Handy–Bessis bounds for the potential −5r² + r⁴ (four dimensions, ℓ = 0)

A particle in four dimensions has H = p² + V(r), with V = −5r² + r⁴ and ħ = 2m = 1. Its angular momentum is ℓ = 0. Bound the lowest level of this sector, E₀.

Bounds, including derived ones, are rounded outwards (lower ones down, upper ones up). Widths and widening factors come from the printed numbers.

The reduced radial function u obeys −u″ + Uu = Eu, with U = 0.75r⁻² − 5r² + r⁴, and vanishes at the origin like r^(3/2). The lowest state has no node, so μₜ = ∫rᵗ Gu dr, with G = r^(3/2), are the moments of a positive measure. For a test function Gh, (H − E)Gh = GR with
  R = −h″ − 3r⁻¹h′ + (r⁴ − 5r² − E)h.
At E = E₀, ∫GRu dr = 0. Taking h = rᵗ gives
  μₜ₊₄ − 5μₜ₊₂ − Eμₜ − t(t + 2)μₜ₋₂ = 0
With μ₀ = 1, in terms of E, μ₁, μ₋₁, μ₂ and μ₃,
  μ₄ = E + 5μ₂
  μ₅ = Eμ₁ + 3μ₋₁ + 5μ₃
  μ₆ = 8 + 5E + 25μ₂ + Eμ₂
  μ₇ = 15μ₁ + 5Eμ₁ + 15μ₋₁ + 25μ₃ + Eμ₃

Their Hankel matrix must be positive, also when weighted by r⁻¹. For instance,
  μ₂μ₄ − μ₃² = Eμ₂ + 5μ₂² − μ₃² ≥ 0
  μ₃μ₅ − μ₄² = −E² − 10Eμ₂ + Eμ₁μ₃ − 25μ₂² + 5μ₃² + 3μ₃μ₋₁ ≥ 0
Where that fails, some h has R > 0, which the integral above forbids at E₀. At E = −4.8,
  h = r² − 6r + 9.2
  h′ = 2r − 6
  h″ = 2
  R = r⁶ − 6r⁵ + 4.2r⁴ + 30r³ − 41.2r² − 28.8r + 36.16 + 18r⁻¹
R is positive for r > 0, with minimum 0.076 at r ≈ 1.65. As h > 0 too, the local energy E + R/h exceeds E, and E₀ > −4.8 (Barta).
At E = 0,
  h = r⁴ − 9r³ + 28r² − 32r + 7
  h′ = 4r³ − 27r² + 56r − 32
  h″ = 12r² − 54r + 56
  R = r⁸ − 9r⁷ + 23r⁶ + 13r⁵ − 133r⁴ + 160r³ − 59r² + 135r − 224 + 96r⁻¹
R is positive for r > 0, with minimum 0.69 at r ≈ 2.19. Here h changes sign at r ≈ 0.282 and 2.30. Kept only where h < 0, so that hR < 0, the test function is a trial state of energy below E, so E₀ < 0.
The table has the best bounds found as more moments are used, each with an exactly checked h. Diagonalization guides the search for E. The interval's width is relative to the first excitation energy in this sector, E₁ − E₀ ≈ 6.51.

moments up to | matrix size | E₀ | width | seconds
r⁴ | 3 | ≥ −6.3 | — | 0.1
r⁶ | 4 | ≥ −4.7 | — | 0.06
r⁸ | 5 | [−3.8, −1.0] | 0.43 | 0.06
r¹⁰ | 6 | [−3.15, −2.1] | 0.16 | 0.09
r¹² | 7 | [−2.88, −2.58] | 0.046 | 0.1
r¹⁴ | 8 | [−2.785, −2.698] | 0.013 | 0.1
r¹⁶ | 9 | [−2.752, −2.728] | 0.0037 | 0.1
r²⁰ | 11 | [−2.7413, −2.7398] | 2.3×10⁻⁴ | 0.2
r²⁴ | 13 | [−2.740650, −2.740567] | 1.3×10⁻⁵ | 0.3
r²⁸ | 15 | [−2.7406143, −2.7406100] | 6.6×10⁻⁷ | 0.4
r³² | 17 | [−2.74061241, −2.74061221] | 3.1×10⁻⁸ | 0.6

With moments up to r¹²: leaving out the matrix weighted by r⁻¹ widens the interval to [−4.1, −1.2], by a factor of 9.7. Any positive factor may multiply both the measure and the test function, which changes the recursion. With moments up to r¹², and factors scaled to the diagonalized state's size:

factor | E₀ | width
exp(−0.6r) | [−2.81, −2.48] | 0.051
exp(−1.4r) | [−2.92, −2.58] | 0.052
exp(−3r) | [−2.89, −2.41] | 0.074
exp(−0.2r²) | [−2.778, −2.60] | 0.027
exp(−0.4r²) | [−2.81, −2.703] | 0.016
exp(−r²) | [−2.767, −2.708] | 0.0091

With the factor exp(−r²),
  R = −h″ + (4r − 3r⁻¹)h′ + (r⁴ − 9r² + 8 − E)h
  μₜ₊₄ − 9μₜ₊₂ + [4(t + 2) − E]μₜ − t(t + 2)μₜ₋₂ = 0
At E = −2.78,
  h = r⁸ − 10r⁷ + 39r⁶ − 80r⁵ + 100r⁴ − 74.7r³ + 37.3r² − 9.03r + 3.29
  h′ = 8r⁷ − 70r⁶ + 234r⁵ − 400r⁴ + 400r³ − 224.1r² + 74.6r − 9.03
  h″ = 56r⁶ − 420r⁵ + 1170r⁴ − 1600r³ + 1200r² − 448.2r + 74.6
  R = r¹² − 10r¹¹ + 30r¹⁰ + 10r⁹ − 208.22r⁸ + 257.5r⁷ + 413.72r⁶ − 1169.13r⁵ + 473.59r⁴ + 1179.604r³ − 1729.116r² + 987.0366r − 262.9338 + 27.09r⁻¹
R is positive for r > 0, with minimum 0.043 at r ≈ 2.03. Also h > 0, so E₀ > −2.78.
At E = −2.67,
  h = r⁶ − 6r⁵ + 13.9r⁴ − 18.3r³ + 12.8r² − 5.5r + 0.53
  h′ = 6r⁵ − 30r⁴ + 55.6r³ − 54.9r² + 25.6r − 5.5
  h″ = 30r⁴ − 120r³ + 166.8r² − 109.8r + 25.6
  R = r¹⁰ − 6r⁹ + 4.9r⁸ + 35.7r⁷ − 77.63r⁶ − 24.82r⁵ + 208.043r⁴ − 155.361r³ − 99.394r² + 193.815r − 96.7449 + 16.5r⁻¹
R is positive for r > 0, with minimum 0.0054 at r ≈ 1.03. Here h changes sign at r ≈ 0.128 and 2.98, so E₀ < −2.67.

moments up to | E₀ with this factor | width | seconds
r⁴ | ≥ −12.3 | — | 0.04
r⁶ | [−4.4, 3.2] | 1.2 | 0.07
r⁸ | [−3.03, −1.5] | 0.24 | 0.08
r¹⁰ | [−2.97, −2.68] | 0.045 | 0.1
r¹² | [−2.767, −2.708] | 0.0091 | 0.1
r¹⁴ | [−2.7436, −2.732] | 0.0018 | 0.1
r¹⁶ | [−2.7424, −2.74035] | 3.1×10⁻⁴ | 0.2
r²⁰ | [−2.740635, −2.740582] | 8.1×10⁻⁶ | 0.2
r²⁴ | [−2.74061251, −2.7406110] | 2.3×10⁻⁷ | 0.3

Together, these bounds put E₀ in [−2.74061241, −2.74061221]. E₀ is concave in the coefficient of r⁴ in V, with slope ⟨r⁴⟩. The same method gives E₀ ≥ −2.9558525 at 0.97 and E₀ ≥ −2.5360258 at 1.03. The chords to E₀ ≤ −2.74061221 at 1 put ⟨r⁴⟩ in [6.81, 7.18], and diagonalization gives 6.99.

Let E* be the lowest level for ℓ = 1. With test functions r^(5/2) exp(−r²) h,
  R = −h″ + (4r − 5r⁻¹)h′ + (r⁴ − 9r² + 12 − E)h
  μₜ₊₄ − 9μₜ₊₂ + [4(t + 3) − E]μₜ − t(t + 4)μₜ₋₂ = 0
  μ₄ = −12 + E + 9μ₂
  μ₅ = −16μ₁ + Eμ₁ + 5μ₋₁ + 9μ₃
  μ₆ = −96 + 9E + 61μ₂ + Eμ₂
At E = −1.4,
  h = r⁶ − 10r⁵ + 37r⁴ − 60r³ + 55r² − 23.2r + 6.9
  h′ = 6r⁵ − 50r⁴ + 148r³ − 180r² + 110r − 23.2
  h″ = 30r⁴ − 200r³ + 444r² − 360r + 110
  R = r¹⁰ − 10r⁹ + 28r⁸ + 30r⁷ − 240.6r⁶ + 182.8r⁵ + 539.7r⁴ − 865.2r³ − 69.1r² + 856.32r − 567.54 + 116r⁻¹
R is positive for r > 0, with minimum 0.18 at r ≈ 1.20. Also h > 0, so E* > −1.4.
At E = −1.09,
  h = r⁶ − 5r⁵ + 9r⁴ − 9.5r³ + 3.6r² − 1.5r − 1.04
  h′ = 6r⁵ − 25r⁴ + 36r³ − 28.5r² + 7.2r − 1.5
  h″ = 30r⁴ − 100r³ + 108r² − 57r + 7.2
  R = r¹⁰ − 5r⁹ + 35.5r⁷ − 40.31r⁶ − 81.45r⁵ + 168.37r⁴ + 0.145r³ − 202.716r² + 173.865r − 56.8136 + 7.5r⁻¹
R is positive for r > 0, with minimum 0.061 at r ≈ 1.55. Here h changes sign at r ≈ 2.91, so E* < −1.09.
Moments up to r²⁴ put E* in [−1.15051826, −1.15051748], and E* − E₀ in [1.59009395, 1.59009493].